Weighted clusters for the spin-1/2 Heisenberg model on a modulated face-centred cubic lattice, J = (−1, 0.3, 0.5, 0.4)

Spins 1/2 sit on an infinite face-centred cubic lattice with a periodic pattern of couplings. Its 3D cell has two sites (A, B), and B(−1,0,0) is B shifted by (−1,0,0) cells. Each cell's twelve bonds form four symmetry classes:
class 1, J₁ = −1: A–B, A–B(−1,0,0), A–B(0,−1,0), A–B(−1,−1,0) (making sheets)
class 2, J₂ = 0.3: A–A(1,0,0), A–A(0,1,0) (making sheets)
class 3, J₃ = 0.5: A–B(0,0,−1), A–B(−1,0,−1), A–B(0,−1,−1), A–B(−1,−1,−1) (making sheets)
class 4, J₄ = 0.4: B–B(1,0,0), B–B(0,1,0) (making sheets)
H = Σ J Sᵢ·Sⱼ counts each bond once, with ħ = 1. Bound the ground-state energy per site, e.

Bounds are rounded outwards (lower ones down, upper ones up), and a tiny safety margin can shift even round values. Gaps and percentages come from the printed numbers.

Let c₁, c₂, c₃, c₄ be the means of ⟨S·S⟩ over each class. Then e = −2c₁ + 0.3 c₂ + c₃ + 0.4 c₄. Adding angular momenta shows −c₁ ≥ −1/4 on a bond, 2c₃ + c₄ ≥ −3/4 on a triangle (B, B(1,0,0), A(1,0,1)), 4c₂ + 4c₃ ≥ −2 on a square pyramid (B, A(0,0,1), A(1,1,1), A(1,0,1), A(0,1,1)) and 4c₃ + 4c₄ ≥ −2 on a square pyramid (A, B(0,0,−1), B(−1,−1,−1), B(−1,0,−1), B(0,−1,−1)). Multiplying by 2, 0.3, 0.075 and 0.025 and summing gives e ≥ −0.9250.

Any state bounds e from above. These repeat a unit along the given cell vectors, perhaps with commuting or disjoint gates on top, so that interval arithmetic can evaluate them on the infinite lattice.
optimized unit | repeated by | e ≤
four unentangled spins | (1,0,0) (0,1,0) (0,0,2) | −0.575 + 10⁻⁶
four spins with 24 commuting gates exp(−iθSᶻSᶻ), one a bond, in local axes | (1,0,0) (0,1,0) (0,0,2) | −0.6006
two 10-site clusters | (2,−1,0) (1,2,0) (1,0,2) | −0.5928
one 8-site cluster joined by two 4-site gates | (1,1,0) (1,−1,0) (0,0,2) | −0.6024

For Anderson's cluster bound, spread one cell's total couplings, −4 for c₁, 0.6 for c₂, 2 for c₃ and 0.8 for c₄, over the matching terms in a cluster, to make an operator W. Averaged over its symmetry copies, ⟨W⟩ = 2e in the ground state, so e ≥ λ/2 for its lowest eigenvalue λ. The weights can be tuned, and other terms added with weights that cancel over equivalent places, since neither changes that average. These are six of 50 clusters tried with tuned weights, each the best trade-off of bound and simplicity in its size range, except V, picked as a weaker contrast:
I, a triangle with four of its 22 neighbours: A, B, B(0,−1,0), A(1,0,0), A(0,0,1), B(−1,0,0), B(−1,−1,0)
II, a class-1 bond with seven of its 18 neighbours: A, B, A(0,0,1), B(−1,−1,0), B(−1,0,0), B(0,−1,0), B(0,0,−1), A(1,0,0), A(0,1,0)
III, a triangle with eight of its 22 neighbours: A, B, B(0,−1,0), A(1,0,0), A(0,0,1), A(1,0,1), B(−1,0,0), B(−1,−1,0), A(−1,0,0), B(1,0,0), B(1,−1,0)
IV, a triangle with ten of its 22 neighbours: A, B, B(0,−1,0), A(1,0,0), A(0,0,1), B(−1,0,0), B(−1,−1,0), A(0,1,0), A(0,−1,0), B(0,0,−1), B(0,−1,−1), A(1,1,0), A(1,−1,0)
V, a class-4 square with nine of its 26 neighbours: B, B(1,0,0), B(1,1,0), B(0,1,0), A(1,1,0), A(1,0,1), A(0,1,1), A(2,1,1), A(1,2,1), A(0,0,1), A(2,0,1), A(0,2,1), A(2,2,1)
VI, a tetrahedron with twelve of its 24 neighbours: A, B, A(1,0,0), B(0,−1,0), A(0,0,1), A(1,0,1), B(0,0,−1), B(0,−1,−1), A(0,1,0), A(0,−1,0), A(1,1,0), A(1,−1,0), B(1,0,0), B(−1,0,0), B(1,−1,0), B(−1,−1,0)

The table has certified lower bounds on e, with the number of free weights in brackets. The gap is from a row's best bound to the best trial state's energy, relative to that energy's magnitude, 0.6024.
cluster | sites | bonds by class | equal weights | tuned weights | added pair terms | added four-site terms | gap | seconds
I | 7 | 6+1+4+4 | −0.6785 | −0.6769 (5) | none free | −0.6769 (20) | 12% | <0.1
II | 9 | 8+2+7+4 | −0.6756 | −0.6703 (9) | −0.6703 (11) | −0.6702 (61) | 11% | 0.6
III | 11 | 10+3+8+7 | −0.6789 | −0.6610 (13) | −0.6572 (20) | not run | 9.1% | 0.9
IV | 13 | 12+7+12+5 | −0.6669 | −0.6509 (16) | −0.6501 (25) | not run | 7.9% | 5
V | 13 | 4+8+12+4 | −0.6989 | −0.6978 (1) | −0.6954 (3) | −0.6942 (13) | 15% | 2
VI | 16 | 16+8+16+8 | −0.6587 | −0.6432 (12) | −0.6428 (18) | not run | 6.7% | 26
On VI, tuned weights close 28% of the gap from −0.6587 and added pair terms 0.71%. The 11 sites of III beat the 13 of V by 0.037.

Number the sites of VI from 1 to 16. Each row's terms share its weight evenly.
for | terms | equal weight | mean in a ground state of that W | tuned weight
c₁ | 1–2, 1–4, 2–3, 3–4 | −1 | 0.243 | −1.325
c₁ | 1–14, 1–16, 3–13, 3–15 | −1 | 0.240 | −1.278
c₁ | 2–9, 2–11, 4–10, 4–12 | −1 | 0.240 | −1.22
c₁ | 9–14, 10–16, 11–13, 12–15 | −1 | 0.236 | −0.177
c₂ | 1–3 | 0.075 | 0.246 | 0.388
c₂ | 1–9, 1–10, 3–11, 3–12 | 0.3 | 0.239 | 0.197
c₂ | 5–6 | 0.075 | 0.174 | −0.267
c₂ | 9–11, 10–12 | 0.15 | 0.248 | 0.282
c₃ | 1–7, 1–8, 3–7, 3–8 | 0.5 | −0.297 | 0.624
c₃ | 2–5, 2–6, 4–5, 4–6 | 0.5 | −0.301 | 0.609
c₃ | 5–14, 5–16, 6–13, 6–15 | 0.5 | −0.385 | 0.391
c₃ | 7–9, 7–11, 8–10, 8–12 | 0.5 | −0.388 | 0.376
c₄ | 2–4 | 0.1 | 0.245 | 0.411
c₄ | 2–13, 2–14, 4–15, 4–16 | 0.4 | 0.240 | 0.294
c₄ | 7–8 | 0.1 | 0.165 | −0.229
c₄ | 13–15, 14–16 | 0.2 | 0.247 | 0.324
Equal weights let c₃ be −0.388 on 7–9 but −0.297 on the equivalent 1–7. Tuning gives these two terms the weights 0.094 and 0.16, and both means become −0.331 in a mixture of the tuned W's lowest states. For total Sᶻ = 2, 3, 4, 5, 6, W's lowest levels are −1.2863, −1.2863, −1.2863, −1.0672, −0.8066, and no other sector goes below the least of them. With these rounded weights, interval Cholesky factorization proves W ≥ −1.2864, so e ≥ −0.6432.

That optimum still tells apart operators that the lattice makes equivalent. Added terms equalize the set below, the best of up to four tried, using three of the six further free weights.
added terms | mean beforehand | weight
S·S on 1–13, 1–15, 3–14, 3–16 | 0.233 | −0.111
S·S on 2–10, 2–12, 4–9, 4–11 | 0.233 | −0.101
S·S on 9–13, 10–15, 11–14, 12–16 | 0.237 | 0.089
S·S on 9–16, 10–14, 11–15, 12–13 | 0.238 | 0.123
The 16 earlier weights are now −1.34, −1.304, −1.262, −0.094, 0.412, 0.227, −0.28, 0.241, 0.633, 0.629, 0.384, 0.354, 0.415, 0.345, −0.214, 0.254. With this rounding, W ≥ −1.2859, so e ≥ −0.6430, a gain of 0.0002. The table's −0.6428 comes from a separate certificate, with all 18 free weights tuned to seven decimals.

The best lower bound is the table's entry for VI with added pair terms, whose certificate isn't printed. So −0.6428 ≤ e ≤ −0.6024, which is 0.0274 to 0.0678 below the unentangled state's −0.575. Diagonalizing 20 sites with periods (2,−1,0) (1,2,0) (0,0,2) gives an uncertified −0.6388.
uncertified mean | optimum of cluster VI | best trial state | difference × coefficient in e
c₁ | 0.2389 | 0.2389 | 0.0000
c₂ | 0.2359 | 0.2435 | 0.0023
c₃ | −0.3300 | −0.2951 | 0.0349
c₄ | 0.2356 | 0.2434 | 0.0031
The last column adds up to 0.0403, which differs from cluster VI's gap of 0.0404 owing to rounding.

Retuning cluster IV, without added terms, at other values of J₃ gives these bounds, beside its uncertified means:
J₃ | e ≥ | c₁ | c₂ | c₃ | c₄
−0.1 | −0.3751 | 0.25 | 0.25 | 0.25 | 0.25
0.1 | −0.3873 | 0.25 | 0.24 | −0.32 | 0.24
0.3 | −0.5171 | 0.24 | 0.24 | −0.33 | 0.24
0.7 | −0.7873 | 0.24 | 0.24 | −0.34 | 0.23
0.9 | −0.9254 | 0.23 | 0.24 | −0.35 | 0.23
1.3 | −1.2049 | 0.23 | 0.24 | −0.35 | 0.22
Used as a trial state at another J₃, the original ground state has energy e + (2c₃)(J₃ − 0.5), which can't be below that row's bound. Since e ≤ −0.6024, J₃ = 1.3 gives c₃ ≥ (−1.2049 + 0.6024)/1.6 ≥ −0.377 and J₃ = 0.1 gives c₃ ≤ (−0.3873 + 0.6024)/(−0.8) ≤ −0.268.